Frustration among twelve commuting Pauli strings on six qubits

Each site has a spin ½ with Pauli matrices X, Y, Z, and a string is a product of these. Using the relations among its commuting terms, find the lowest eigenvalue E₀ of
  (a) H = −2Z₁Z₂ − Z₃Z₄ − 2Y₅Y₆ + Y₁Y₂Z₃ + 2X₁X₂Z₃ + Y₁Y₂Z₄ − X₁X₂Z₄ − Z₃Z₅X₆ + Z₃X₅Z₆ − Z₄Z₅X₆ − Z₁X₃Y₄Y₅ − Z₃Z₄Y₅Y₆
  (b) H = 3Z₁Z₂ + 2X₃X₄ − 3Y₅Y₆ − X₁X₂X₃ + 2X₁X₂X₄ − 2X₃X₅X₆ − 3X₃Z₅Z₆ + 3X₄X₅X₆ + 3X₄Z₅Z₆ + 2Z₁Y₃Z₄Y₅ − 3Z₂Y₃Z₄Y₆ + 3X₃X₄Y₅Y₆
  (c) H = −4Y₁Z₂ − 5Z₃Y₄ − 4Y₅X₆ + 3X₁X₂Y₄ − 3Z₁Y₂Y₄ + 5Z₃Z₅Z₆ + 4Z₃X₅Y₆ − 4Y₄X₅Y₆ − 4Y₄Z₅Z₆ + 4Y₁X₃Z₄Y₅ − 5Y₁X₃Z₄X₆ + 5Z₂X₃Z₄Y₅
  (d) H = −2Y₁X₂ − 2X₃X₄ − Y₅Y₆ + Z₁Z₂X₃ − 2X₃Z₅X₆ + X₃X₅Z₆ − X₄X₅Z₆ − Y₁X₂Y₅Y₆ − 2X₁Y₂Z₅X₆ + X₂Z₃Y₄Y₅ − X₂Y₃Z₄Y₆ − 2X₃X₄Y₅Y₆

(a) Give each string the sign that H favours: g₁ = Z₁Z₂, g₂ = Z₃Z₄, g₃ = Y₅Y₆, g₄ = −Y₁Y₂Z₃, g₅ = −X₁X₂Z₃, g₆ = −Y₁Y₂Z₄, g₇ = X₁X₂Z₄, g₈ = Z₃Z₅X₆, g₉ = −Z₃X₅Z₆, g₁₀ = Z₄Z₅X₆, g₁₁ = Z₁X₃Y₄Y₅, g₁₂ = Z₃Z₄Y₅Y₆. With the projectors uₖ = (1 − gₖ)/2,
  H = −15 + 4u₁ + 2u₂ + 4u₃ + 2u₄ + 4u₅ + 2u₆ + 2u₇ + 2u₈ + 2u₉ + 2u₁₀ + 2u₁₁ + 2u₁₂.

Where a product is −1, at least one factor is −1. Among the frustrated products are
  g₁g₄g₅ = (X₁X₂Z₃)(−X₁X₂Z₃) = −1, so u₁ + u₄ + u₅ ≥ 1
  g₂g₅g₇ = (−X₁X₂Z₄)(X₁X₂Z₄) = −1, so u₂ + u₅ + u₇ ≥ 1
  g₃g₈g₉ = (Z₃X₅Z₆)(−Z₃X₅Z₆) = −1, so u₃ + u₈ + u₉ ≥ 1
With weights 2, 2 and 2 they add up to 2u₁ + 2u₂ + 2u₃ + 2u₄ + 4u₅ + 2u₇ + 2u₈ + 2u₉ ≥ 6. No coefficient exceeds H's, so E₀ ≥ −15 + 6 = −9.

The strings g₁, g₂, g₃, g₄, g₈ and g₁₁ are independent, so some state has g₁ = g₂ = g₃ = g₄ = g₈ = g₁₁ = 1. In it
  g₅ = −g₁g₄ = −1
  g₆ = g₂g₄ = 1
  g₇ = g₁g₂g₄ = 1
  g₉ = −g₃g₈ = −1
  g₁₀ = g₂g₈ = 1
  g₁₂ = g₂g₃ = 1
It pays for g₅ and g₉, and has energy −15 + 4 + 2 = −9. The bounds meet, so E₀ = −9.

(b) Let g₁ = −Z₁Z₂, g₂ = −X₃X₄, g₃ = Y₅Y₆, g₄ = X₁X₂X₃, g₅ = −X₁X₂X₄, g₆ = X₃X₅X₆, g₇ = X₃Z₅Z₆, g₈ = −X₄X₅X₆, g₉ = −X₄Z₅Z₆, g₁₀ = −Z₁Y₃Z₄Y₅, g₁₁ = Z₂Y₃Z₄Y₆, g₁₂ = −X₃X₄Y₅Y₆. Then
  H = −30 + 6u₁ + 4u₂ + 6u₃ + 2u₄ + 4u₅ + 4u₆ + 6u₇ + 6u₈ + 6u₉ + 4u₁₀ + 6u₁₁ + 6u₁₂.

Among the frustrated products are
  g₃g₆g₇ = (−X₃Z₅Z₆)(X₃Z₅Z₆) = −1, so u₃ + u₆ + u₇ ≥ 1
  g₃g₈g₉ = (X₄Z₅Z₆)(−X₄Z₅Z₆) = −1, so u₃ + u₈ + u₉ ≥ 1
  g₆g₉g₁₂ = (X₃X₄Y₅Y₆)(−X₃X₄Y₅Y₆) = −1, so u₆ + u₉ + u₁₂ ≥ 1
  g₇g₈g₁₂ = (X₃X₄Y₅Y₆)(−X₃X₄Y₅Y₆) = −1, so u₇ + u₈ + u₁₂ ≥ 1
With weights 2, 2, 2 and 4 they add up to 4u₃ + 4u₆ + 6u₇ + 6u₈ + 4u₉ + 6u₁₂ ≥ 10, so E₀ ≥ −30 + 10 = −20.

The strings g₁, g₂, g₃, g₄, g₆ and g₁₀ are independent, so some state has g₁ = g₂ = g₃ = g₄ = g₁₀ = 1, g₆ = −1. In it
  g₅ = g₂g₄ = 1
  g₇ = −g₃g₆ = 1
  g₈ = g₂g₆ = −1
  g₉ = −g₂g₃g₆ = 1
  g₁₁ = g₁g₃g₁₀ = 1
  g₁₂ = g₂g₃ = 1
It pays for g₆ and g₈, and has energy −30 + 4 + 6 = −20. The bounds meet, so E₀ = −20.

(c) Let g₁ = Y₁Z₂, g₂ = Z₃Y₄, g₃ = Y₅X₆, g₄ = −X₁X₂Y₄, g₅ = Z₁Y₂Y₄, g₆ = −Z₃Z₅Z₆, g₇ = −Z₃X₅Y₆, g₈ = Y₄X₅Y₆, g₉ = Y₄Z₅Z₆, g₁₀ = −Y₁X₃Z₄Y₅, g₁₁ = Y₁X₃Z₄X₆, g₁₂ = −Z₂X₃Z₄Y₅. Then
  H = −50 + 8u₁ + 10u₂ + 8u₃ + 6u₄ + 6u₅ + 10u₆ + 8u₇ + 8u₈ + 8u₉ + 8u₁₀ + 10u₁₁ + 10u₁₂.

Among the frustrated products are
  g₁g₄g₅ = (−Z₁Y₂Y₄)(Z₁Y₂Y₄) = −1, so u₁ + u₄ + u₅ ≥ 1
  g₂g₆g₉ = (−Y₄Z₅Z₆)(Y₄Z₅Z₆) = −1, so u₂ + u₆ + u₉ ≥ 1
  g₂g₇g₈ = (−Y₄X₅Y₆)(Y₄X₅Y₆) = −1, so u₂ + u₇ + u₈ ≥ 1
  g₃g₁₀g₁₁ = (−Y₁X₃Z₄X₆)(Y₁X₃Z₄X₆) = −1, so u₃ + u₁₀ + u₁₁ ≥ 1
  g₁g₃g₁₁g₁₂ = (Y₁Z₂Y₅X₆)(Y₁X₃Z₄X₆)(−Z₂X₃Z₄Y₅) = (Z₂X₃Z₄Y₅)(−Z₂X₃Z₄Y₅) = −1, so u₁ + u₃ + u₁₁ + u₁₂ ≥ 1
  g₆g₇g₁₀g₁₁ = (Y₅X₆)(−Y₁X₃Z₄Y₅)(Y₁X₃Z₄X₆) = (−Y₁X₃Z₄X₆)(Y₁X₃Z₄X₆) = −1, so u₆ + u₇ + u₁₀ + u₁₁ ≥ 1
  g₁g₈g₉g₁₁g₁₂ = (Y₁Z₂Y₄X₅Y₆)(Y₄Z₅Z₆)(Y₁X₃Z₄X₆)(−Z₂X₃Z₄Y₅) = (Y₁Z₂Y₅X₆)(Y₁X₃Z₄X₆)(−Z₂X₃Z₄Y₅) = (Z₂X₃Z₄Y₅)(−Z₂X₃Z₄Y₅) = −1, so u₁ + u₈ + u₉ + u₁₁ + u₁₂ ≥ 1
With weights 6, 3, 7, 7, 1, 1 and 1 they add up to 8u₁ + 10u₂ + 8u₃ + 6u₄ + 6u₅ + 4u₆ + 8u₇ + 8u₈ + 4u₉ + 8u₁₀ + 10u₁₁ + 2u₁₂ ≥ 26, so E₀ ≥ −50 + 26 = −24.

The strings g₁, g₂, g₃, g₄, g₆ and g₁₀ are independent, so some state has g₁ = g₃ = g₄ = g₆ = g₁₀ = 1, g₂ = −1. In it
  g₅ = −g₁g₄ = −1
  g₇ = g₃g₆ = 1
  g₈ = −g₂g₃g₆ = 1
  g₉ = −g₂g₆ = 1
  g₁₁ = −g₃g₁₀ = −1
  g₁₂ = g₁g₁₀ = 1
It pays for g₂, g₅ and g₁₁, and has energy −50 + 10 + 6 + 10 = −24. The bounds meet, so E₀ = −24.

(d) Let g₁ = Y₁X₂, g₂ = X₃X₄, g₃ = Y₅Y₆, g₄ = −Z₁Z₂X₃, g₅ = X₃Z₅X₆, g₆ = −X₃X₅Z₆, g₇ = X₄X₅Z₆, g₈ = Y₁X₂Y₅Y₆, g₉ = X₁Y₂Z₅X₆, g₁₀ = −X₂Z₃Y₄Y₅, g₁₁ = X₂Y₃Z₄Y₆, g₁₂ = X₃X₄Y₅Y₆. Then
  H = −17 + 4u₁ + 4u₂ + 2u₃ + 2u₄ + 4u₅ + 2u₆ + 2u₇ + 2u₈ + 4u₉ + 2u₁₀ + 2u₁₁ + 4u₁₂.

Among the frustrated products are
  g₂g₆g₇ = (−X₄X₅Z₆)(X₄X₅Z₆) = −1, so u₂ + u₆ + u₇ ≥ 1
  g₁₀g₁₁g₁₂ = (−X₃X₄Y₅Y₆)(X₃X₄Y₅Y₆) = −1, so u₁₀ + u₁₁ + u₁₂ ≥ 1
  g₁g₄g₅g₉ = (−X₁Y₂X₃)(X₃Z₅X₆)(X₁Y₂Z₅X₆) = (−X₁Y₂Z₅X₆)(X₁Y₂Z₅X₆) = −1, so u₁ + u₄ + u₅ + u₉ ≥ 1
With weights 2, 2 and 2 they add up to 2u₁ + 2u₂ + 2u₄ + 2u₅ + 2u₆ + 2u₇ + 2u₉ + 2u₁₀ + 2u₁₁ + 2u₁₂ ≥ 6, so E₀ ≥ −17 + 6 = −11.

The strings g₁, g₂, g₃, g₄, g₅ and g₁₀ are independent, so some state has g₁ = g₂ = g₃ = g₅ = g₁₀ = 1, g₄ = −1. In it
  g₆ = −g₃g₅ = −1
  g₇ = g₂g₃g₅ = 1
  g₈ = g₁g₃ = 1
  g₉ = −g₁g₄g₅ = 1
  g₁₁ = −g₂g₃g₁₀ = −1
  g₁₂ = g₂g₃ = 1
It pays for g₄, g₆ and g₁₁, and has energy −17 + 2 + 2 + 2 = −11. The bounds meet, so E₀ = −11.